Magnetization curves of an Ising model on the square-octagon lattice, with J₁, J₂, J₃, J₄ and J₆

The infinite square-octagon lattice consists of the integer points (x, y) with exactly one coordinate divisible by 3, with metric R² = x² + y². Each site has a spin σ = ±1, and H = Σ J σᵢσⱼ, counting each pair once, with couplings labelled by symmetry class.

class | R² | example | pairs per site
1 | 1 | (1,0) to (2,0) | 1/2
2 | 2 | (1,0) to (0,1) | 1
3 | 4 | (−1,0) to (1,0) | 1/2
4 | 5 | (2,0) to (0,1) | 2
6 | 9 | (−2,0) to (1,0) | 1

Bound the least energy per site E₀ at each magnetization M from 0 to 1, for (J₁, J₂, J₃, J₄, J₆) = (8, 3, 1, 1, 1), (20, 16, 10, 17, 2), (6, 3, 1, 4, 3), (8, 1, 1, 3, 2) and (5, 2, 1, 1, 1).

With spatial averages M = ⟨σ⟩ and C = ⟨σᵢσⱼ⟩, the energy per site is E = (1/2)J₁C₁ + J₂C₂ + (1/2)J₃C₃ + 2J₄C₄ + J₆C₆. An inequality that holds in every state of a small cluster can be averaged over all the cluster's symmetry images. That makes it a linear constraint on these moments in any configuration, periodic or not. Below, a, b, c, … are the values on a cluster's sites, in order, and brackets give the classes of their pairs. Coexisting domains of two structures attain the chord between their points (M, E). Kanamori's method proves a chord to be E₀ by writing E minus the chord as a sum of nonnegative terms.

For (8, 3, 1, 1, 1), E = 4C₁ + 3C₂ + (1/2)C₃ + 2C₄ + C₆. A search of periodic cells suggests these structures, with moments (M, C₁, C₂, C₃, C₄, C₆):
I: σ = −1 only where 3x + y ≡ 0, 1, 5 mod 6 (8-site cell); (0, −1, −1, 1, 1, −1); E = −11/2
II: σ = −1 only at (0,−1), (3,−1), (0,1), (3,1), (−1,3), (1,3), with periods (6,0), (0,6) (16-site cell); (1/4, −1/2, −1/2, 1, 0, −1/2); E = −7/2
III: σ = −1 only where 9x + y ≡ 0, 1, 3, 5, 6 mod 18 (24-site cell); (1/3, −1/3, −1/3, 2/3, 0, −1/3); E = −7/3
IV: σ = −1 only where 2x + 3y ≡ 0, 2, 10 mod 12 (16-site cell); (1/2, 0, 0, 1/2, 0, 0); E = 1/4
V: σ = −1 only at (4,0), (0,1), (2,3), (0,5), with periods (6,−3), (3,6) (20-site cell); (3/5, 1/5, 1/5, 1/5, 1/5, 1/5); E = 21/10
VI: σ = +1 everywhere; (1, 1, 1, 1, 1, 1); E = 21/2

On the pair a (1,0), b (2,0) [in class 1], L₁ = ⟨(1−a)(1−b)⟩ = 1 − 2M + C₁ ≥ 0.
On the triangle a (1,0), b (2,0), c (0,1) [ab in class 1; ac in 2; bc in 4], ⟨(a+b+c)²⟩ = 3 + 2C₁ + 2C₂ + 2C₄ ≥ 1, as the sum is odd, so L₂ = 1 + C₁ + C₂ + C₄ ≥ 0.
On a (−1,0), b (1,0), c (2,0), d (0,1) [bc in 1; ad, bd in 2; ab in 3; cd in 4; ac in 6], ⟨(a+b+c+d−1)²⟩ = 5 − 8M + 2C₁ + 4C₂ + 2C₃ + 2C₄ + 2C₆ ≥ 1, so L₃ = 2 − 4M + C₁ + 2C₂ + C₃ + C₄ + C₆ ≥ 0.
Chord I–II is exact, as E − (8M − 11/2) = 2L₁ + L₂ + L₃ + (1/2)(1 − C₃) ≥ 0.
On (−2,0), (1,0) [in class 6], L₄ = ⟨(1−a)(1−b)⟩ = 1 − 2M + C₆ ≥ 0.
On (1,0), (0,1) [in class 2], L₅ = ⟨(1−a)(1−b)⟩ = 1 − 2M + C₂ ≥ 0.
On a (1,0), b (2,0), c (0,1), d (3,1), e (0,2), f (1,3), add these lines, whose means follow the arrows:
  −(d + f) − 2(a + b + c + e) → −10M
  ab + ce → 2C₁
  ac + bd + ef → 3C₂
  ad + ae + bc + cf → 4C₄
  be − df → 0, in a further class 5, with R² = 8
Over 2⁶ states the least sum is −5, so L₆ = 5 − 10M + 2C₁ + 3C₂ + 4C₄ ≥ 0.
Chord II–III is exact, as E − (14M − 7) = (11/4)L₁ + (1/2)L₃ + (1/2)L₄ + (7/8)L₅ + (3/8)L₆ ≥ 0.
On a (0,−1), b (−1,0), c (1,0), d (2,0), e (0,1) [cd in 1; ab, ac, be, ce in 2; ae, bc in 3; ad, de in 4; bd in 6], ⟨(a+b+c+d+e−2)²⟩ = 9 − 20M + 2C₁ + 8C₂ + 4C₃ + 4C₄ + 2C₆ ≥ 1, so L₇ = 4 − 10M + C₁ + 4C₂ + 2C₃ + 2C₄ + C₆ ≥ 0.
Chord III–IV is exact, as E − ((31/2)M − 15/2) = 3L₁ + (3/4)L₄ + (7/8)L₅ + (3/8)L₆ + (1/4)L₇ ≥ 0.
On (2,0), (0,1) [in class 4], L₈ = ⟨(1−a)(1−b)⟩ = 1 − 2M + C₄ ≥ 0.
Chord IV–V is exact, as E − ((37/2)M − 9) = (15/4)L₁ + (3/4)L₄ + 2L₅ + (1/4)L₇ + (3/2)L₈ ≥ 0.
On (−1,0), (1,0) [in class 3], L₉ = ⟨(1−a)(1−b)⟩ = 1 − 2M + C₃ ≥ 0.
Chord V–VI is exact, as E − (21M − 21/2) = 4L₁ + L₄ + 3L₅ + 2L₈ + (1/2)L₉ ≥ 0.

So in a field, with energy E − hM, M = 0 for 0 < h < 8, M = 1/4 for 8 < h < 14, M = 1/3 for 14 < h < 31/2, M = 1/2 for 31/2 < h < 37/2, M = 3/5 for 37/2 < h < 21 and M = 1 for h > 21. A linear program at fixed M also bounds E₀, starting from the range that the one-site moment leaves each term alone (Fréchet's inequalities). The table gives its bound at the M of I, II, III, IV and V as larger clusters are admitted, and the worst gap there, relative to the 11/2 by which I beats a random arrangement with the same M, which has E = 0.

M | 0 | 1/4 | 1/3 | 1/2 | 3/5 | gap
each term alone (Fréchet) | −21/2 | −21/4 | −7/2 | 0 | 21/10 | 91%
plus L on ≤ 3 sites | −13/2 | −17/4 | −7/2 | 0 | 21/10 | 21%
plus L on ≤ 4 sites | −11/2 | −7/2 | −17/6 | 0 | 21/10 | 9.1%
plus L on ≤ 5 sites | −11/2 | −7/2 | −17/6 | 1/4 | 21/10 | 9.1%
plus L on ≤ 6 sites | −11/2 | −7/2 | −7/3 | 1/4 | 21/10 | 0

For (20, 16, 10, 17, 2), E = 10C₁ + 16C₂ + 5C₃ + 34C₄ + 2C₆. The candidates are:
VII: σ = −1 only where x ≡ 0 mod 3 (4-site cell); (0, 1, −1, 1, −1, 1); E = −33
VIII: σ = −1 only where x − y ≡ 1, 5 mod 9 (12-site cell); (1/3, −1/3, 1/3, −1/3, −1/3, −1/3); E = −35/3
IX: σ = −1 only where x ≡ 2 mod 3 (4-site cell); (1/2, 0, 0, 0, 0, 1); E = 2
V: M = 3/5, E = 67/5
VI: M = 1, E = 67

On (−1,0), (1,0), (0,2) [ab in 3; ac, bc in 4], (a+b+c)² ≥ 1 gives L₁₀ = 1 + C₃ + 2C₄ ≥ 0.
On a (0,−1), b (−2,0), c (1,0), d (0,1) [ac, cd in 2; ad in 3; ab, bd in 4; bc in 6], ⟨(a+b+c+d−1)²⟩ = 5 − 8M + 4C₂ + 2C₃ + 4C₄ + 2C₆ ≥ 1, so L₁₁ = 2 − 4M + 2C₂ + C₃ + 2C₄ + C₆ ≥ 0.
On a (0,−1), b (1,0), c (2,0), d (0,1) [bc in 1; ab, bd in 2; ad in 3; ac, cd in 4], ⟨(a+b+c+d−1)²⟩ = 5 − 8M + 2C₁ + 4C₂ + 2C₃ + 4C₄ ≥ 1, so L₁₂ = 2 − 4M + C₁ + 2C₂ + C₃ + 2C₄ ≥ 0.
On a (1,0), b (2,0), c (0,1), d (3,1), e (0,2), f (3,2), g (1,3), k (2,3), add:
  −2(a + b + c + d + e + f + g + k) → −16M
  ab + ce + df + gk → 4C₁
  ac + bd + eg + fk → 4C₂
  ad + ae + bc + bf + cg + dk + ek + fg → 8C₄
Over 2⁸ states the least sum is −8, so L₁₃ = 2 − 4M + C₁ + C₂ + 2C₄ ≥ 0.
Chord VII–VIII is exact, as E − (64M − 33) = 8L₈ + L₁₀ + 2L₁₁ + 2L₁₂ + 8L₁₃ ≥ 0.
Chord VIII–IX is exact, as E − (82M − 39) = L₁ + 2L₇ + 16L₈ + L₁₂ + 6L₁₃ ≥ 0.
Chord IX–V is exact, as E − (114M − 55) = 8L₁ + 8L₅ + 2L₇ + 30L₈ + L₉ ≥ 0.
Chord V–VI is exact, as E − (134M − 67) = 10L₁ + 2L₄ + 16L₅ + 34L₈ + 5L₉ ≥ 0.
So M = 0 for 0 < h < 64, M = 1/3 for 64 < h < 82, M = 1/2 for 82 < h < 114, M = 3/5 for 114 < h < 134 and M = 1 for h > 134. At M = 0 the linear program's bound, with Fréchet's inequalities always kept, drops from −33 to −35 without L₁₀ and −37 without L₁₁. No other single L matters there.

For (6, 3, 1, 4, 3), E = 3C₁ + 3C₂ + (1/2)C₃ + 8C₄ + 3C₆. The candidates are:
X: σ = −1 only where x + y ≡ 0 mod 2 (8-site cell); (0, −1, 1, 1, −1, −1); E = −21/2
VIII: M = 1/3, E = −23/6
IV: M = 1/2, E = 1/4
V: M = 3/5, E = 7/2
VI: M = 1, E = 35/2

Chord X–VIII is exact, as E − (20M − 21/2) = 3L₄ + L₈ + (1/2)L₁₀ + 3L₁₃ ≥ 0.
Chord VIII–IV is exact, as E − ((49/2)M − 12) = (3/4)L₁ + (11/4)L₄ + (1/4)L₇ + (7/2)L₈ + 2L₁₃ ≥ 0.
Chord IV–V is exact, as E − ((65/2)M − 16) = (11/4)L₁ + (11/4)L₄ + 2L₅ + (1/4)L₇ + (15/2)L₈ ≥ 0.
Chord V–VI is exact, as E − (35M − 35/2) = 3L₁ + 3L₄ + 3L₅ + 8L₈ + (1/2)L₉ ≥ 0.
So M = 0 for 0 < h < 20, M = 1/3 for 20 < h < 49/2, M = 1/2 for 49/2 < h < 65/2, M = 3/5 for 65/2 < h < 35 and M = 1 for h > 35. At M = 0 the linear program's bound drops from −21/2 to −23/2 without L₁₀. No other single L matters there.

For (8, 1, 1, 3, 2), E = 4C₁ + C₂ + (1/2)C₃ + 6C₄ + 2C₆. The candidates are:
X: M = 0, E = −21/2
VIII: M = 1/3, E = −23/6
V: M = 3/5, E = 27/10
VI: M = 1, E = 27/2

Chord X–VIII is exact, as E − (20M − 21/2) = 3L₁ + 2L₄ + 3L₈ + (1/2)L₁₀ + L₁₃ ≥ 0.
Chord VIII–V is exact, as E − ((49/2)M − 12) = (15/4)L₁ + (7/4)L₄ + (1/4)L₇ + (11/2)L₈ ≥ 0.
Chord V–VI is exact, as E − (27M − 27/2) = 4L₁ + 2L₄ + L₅ + 6L₈ + (1/2)L₉ ≥ 0.
So M = 0 for 0 < h < 20, M = 1/3 for 20 < h < 49/2, M = 3/5 for 49/2 < h < 27 and M = 1 for h > 27. At M = 0 the linear program's bound drops from −21/2 to −23/2 without L₁₀. No other single L matters there.

For (5, 2, 1, 1, 1), E = (5/2)C₁ + 2C₂ + (1/2)C₃ + 2C₄ + C₆. The candidates are:
I: M = 0, E = −3
XI: σ = −1 only where 15x + y ≡ 0, 1, 3, 5, 10, 12, 14, 19, 21, 23, 24, 25, 29 mod 30 (40-site cell); (1/10, −4/5, 0, 3/5, −1/5, −4/5); E = −29/10
XII: σ = −1 only where 9x + y ≡ 0, 1, 3, 5, 13, 15, 17 mod 18 (24-site cell); (1/6, −2/3, 0, 2/3, −1/3, −2/3); E = −8/3
II: M = 1/4, E = −9/4
III: M = 1/3, E = −3/2
IV: M = 1/2, E = 1/4
V: M = 3/5, E = 8/5
VI: M = 1, E = 8

On (−1,0), (1,0), (2,0) [bc in 1; ab in 3; ac in 6], (a+b+c)² ≥ 1 gives L₁₄ = 1 + C₁ + C₃ + C₆ ≥ 0.
Chord I–XI is exact, as E − (M − 3) = 2L₂ + (1/2)L₄ + (1/2)L₁₄ ≥ 0.
On a (0,−1), b (−1,0), c (1,0), d (2,0), e (0,1), f (0,2), add:
  −2(a + b + c + d + e + f) → −12M
  3(cd + ef) → 6C₁
  2(ab + ac + be + ce) → 8C₂
  2(ae + bc) → 4C₃
  2(ad + bf) + cf + de → 6C₄
  2(af + bd) → 4C₆
Over 2⁶ states the least sum is −8, so L₁₅ = 4 − 6M + 3C₁ + 4C₂ + 2C₃ + 3C₄ + 2C₆ ≥ 0.
On a (0,−1), b (3,−1), c (−1,0), d (1,0), e (2,0), f (4,0), g (0,1), k (3,1), l (0,2), m (3,2), o (−1,3), p (1,3), r (2,3), s (0,4), add:
  −(f + k + p + s) − 2(a + b + c + m + o + r) − 3(d + e + g + l) → −28M
  6(de + gl) + 2(km + pr) → 16C₁
  4dg + 2(ac + ad + be + cg + ek + lo + lp) + bf + fk + os + ps → 22C₂
  2(ag + cd) + bk + ef + ls + op → 8C₃
  3(dl + eg + em + lr) + 2(ae + cl + dk + gp) + bd + fm + go + kr + mp + rs → 26C₄
  4(al + bm + ce + or) + 2(df + gs) → 20C₆
  2(ab + co) − 2(er + lm) → 0, in a further class 6′, with R² = 9
  fr + ms − (bg + do) → 0, in a further class 8, with R² = 13
Over 2¹⁴ states the least sum is −32, so L₁₆ = 16 − 14M + 8C₁ + 11C₂ + 4C₃ + 13C₄ + 10C₆ ≥ 0.
Chord XI–XII is exact, as E − ((7/2)M − 13/4) = (13/16)L₁ + (13/16)L₂ + (1/8)L₄ + (1/8)L₁₅ + (1/16)L₁₆ ≥ 0.
Chord XII–II is exact, as E − (5M − 7/2) = (3/4)L₁ + (3/4)L₂ + (1/2)L₄ + (1/4)L₁₃ + (1/4)L₁₅ ≥ 0.
Chord II–III is exact, as E − (9M − 9/2) = (5/4)L₁ + (1/2)L₃ + (1/2)L₄ + (1/4)L₅ + (3/4)L₁₃ ≥ 0.
Chord III–IV is exact, as E − ((21/2)M − 5) = (3/2)L₁ + (3/4)L₄ + (1/4)L₅ + (1/4)L₇ + (3/4)L₁₃ ≥ 0.
Chord IV–V is exact, as E − ((27/2)M − 13/2) = (9/4)L₁ + (3/4)L₄ + L₅ + (1/4)L₇ + (3/2)L₈ ≥ 0.
Chord V–VI is exact, as E − (16M − 8) = (5/2)L₁ + L₄ + 2L₅ + 2L₈ + (1/2)L₉ ≥ 0.
So M = 0 for 0 < h < 1, M = 1/10 for 1 < h < 7/2, M = 1/6 for 7/2 < h < 5, M = 1/4 for 5 < h < 9, M = 1/3 for 9 < h < 21/2, M = 1/2 for 21/2 < h < 27/2, M = 3/5 for 27/2 < h < 16 and M = 1 for h > 16. At M = 0 the linear program's bound drops from −3 to −59/16 without L₂ and −13/4 without L₁₄. No other single L matters there.

The searches whose results were kept took 0.8 s.